Electron capture from Be³⁺ (n = 2) into Al¹²⁺ (n = 5)

An electron in ℝ³ has H = −½Δ − 13/r_A − 4/r_B in atomic units, with A and B fixed R apart. In ξ = (r_A+r_B)/R and η = (r_B−r_A)/R, the level 5fσ of AlBe¹⁶⁺ has axial angular momentum m = 0, one node in ξ and 3 nodes in η, and 6gσ has one more in η (the names are those of the united atom). How close do their energies E come for 4 ≤ R ≤ 6?

Bounds are rounded outwards (lower ones down, upper ones up). Percentages and the tables' bounds on the gap come from the printed numbers.

A's n = 5 parabolic state with n₁ = 1, n₂ = 3 has E ≈ −169/50 − 4/R − 60/(13R²), and B's n = 2 state with n₂ = 0 has E ≈ −2 − 13/R + 39/(4R²) − 39/(8R³). To order 1/R these uncertified curves meet at 9/(69/50) = 6.52, and with all their terms at 4.28. Their combinations have 3 + 0 = 3 or 4 nodes in η.

With E = −2p²/R², 2r_Ar_B(H−E) is the sum of X = −∂(ξ²−1)∂ + p²(ξ²−1) − 17Rξ on ξ > 1 and Y = −∂(1−η²)∂ + p²(1−η²) − 9Rη on |η| < 1. Both levels use X's second eigenvalue α, with Y's fourth or fifth β. Those never coincide, so 5fσ and 6gσ can't cross. As α + β grows with p and vanishes at a level, the level is above a trial energy exactly when α + β > 0 there. On Laguerre and Legendre series, X and Y are diagonal plus a sum of squares. Dropping the squares beyond a cut gives exact floors under α and β, and zeroing the coefficients beyond it gives ceilings.
At R = 4.8 and p = 7.1, 5fσ has α ≤ −52.3 and β ≤ 51.4, so α + β ≤ −0.9, and 6gσ has α ≥ −52.37 and β ≥ 52.58, so α + β ≥ 0.21. In Y, 50.41(1−η²) − 43.20η crests at η = −0.43 with the value 59.7, 8.3 above 5fσ's β ≈ 51.4, so the electron has to tunnel from B to A.

At 4.8, cuts at N Laguerre and L Legendre terms give:
N | L | 5fσ | 6gσ | apart by at least | time
3 | 6 | [−10.9, −4.3] | [−8.8, −3.5] | overlap | 9 ms
3 | 8 | [−6.62, −4.37] | [−5.23, −4.03] | overlap | 6 ms
3 | 10 | [−4.70, −4.39] | [−4.44, −4.30] | overlap | 7 ms
4 | 12 | [−4.469, −4.440] | [−4.365, −4.354] | 0.075 | 7 ms
4 | 14 | [−4.4453, −4.4442] | [−4.3567, −4.3558] | 0.0875 | 7 ms

From 4 to 6 the two trade places. The last column has each one's probability (uncertified) of being on B's side of the crest in Y's potential.
R | 5fσ | 6gσ | gap ≤ | on B
4 | [−4.86, −4.85] | [−4.62, −4.61] | 0.25 | 0.71, 0.29
4.6 | [−4.53, −4.52] | [−4.43, −4.42] | 0.11 | 0.45, 0.54
4.8 | [−4.44437, −4.44436] | [−4.35596, −4.35595] | 0.0885 | 0.25, 0.74
5 | [−4.382, −4.381] | [−4.284, −4.283] | 0.099 | 0.10, 0.89
5.5 | [−4.27, −4.26] | [−4.11, −4.10] | 0.17 | 0.01, 0.98
6 | [−4.18, −4.17] | [−3.95, −3.94] | 0.24 | <0.01, 0.99

A table says nothing between its rows, but the product RE falls as R grows, by the virial theorem. So on a stretch [x, y] the gap is at least (y × 6gσ's floor at y − x × 5fσ's ceiling at x)/y. For instance,
on [5.73, 6], (5.73×4.22 − 6×3.95)/6 ≥ 0.0801;
on [5.53, 5.73], (5.53×4.25 − 5.73×4.03)/5.73 ≥ 0.0716;
on [5.37, 5.53], (5.37×4.29 − 5.53×4.1)/5.53 ≥ 0.0658;
on [4.818, 4.872], (4.818×4.438 − 4.872×4.331)/4.872 ≥ 0.0578;
on [4.765, 4.818], (4.765×4.457 − 4.818×4.35)/4.818 ≥ 0.0579;
on [4.71, 4.765], (4.71×4.478 − 4.765×4.369)/4.765 ≥ 0.0573;
on [4.13, 4.29], (4.13×4.77 − 4.29×4.53)/4.29 ≥ 0.0620;
on [4, 4.13], (4×4.85 − 4.13×4.58)/4.13 ≥ 0.117.
19 stretches prove a gap of at least 0.0500, 46 stretches (0.5 s) prove 0.0800, and 114 stretches (1.2 s) prove 0.0870. So the least gap is in [0.0870, 0.0885], which fixes it to 1.7%; its top end is 4.4% of Be³⁺'s n = 2 binding energy.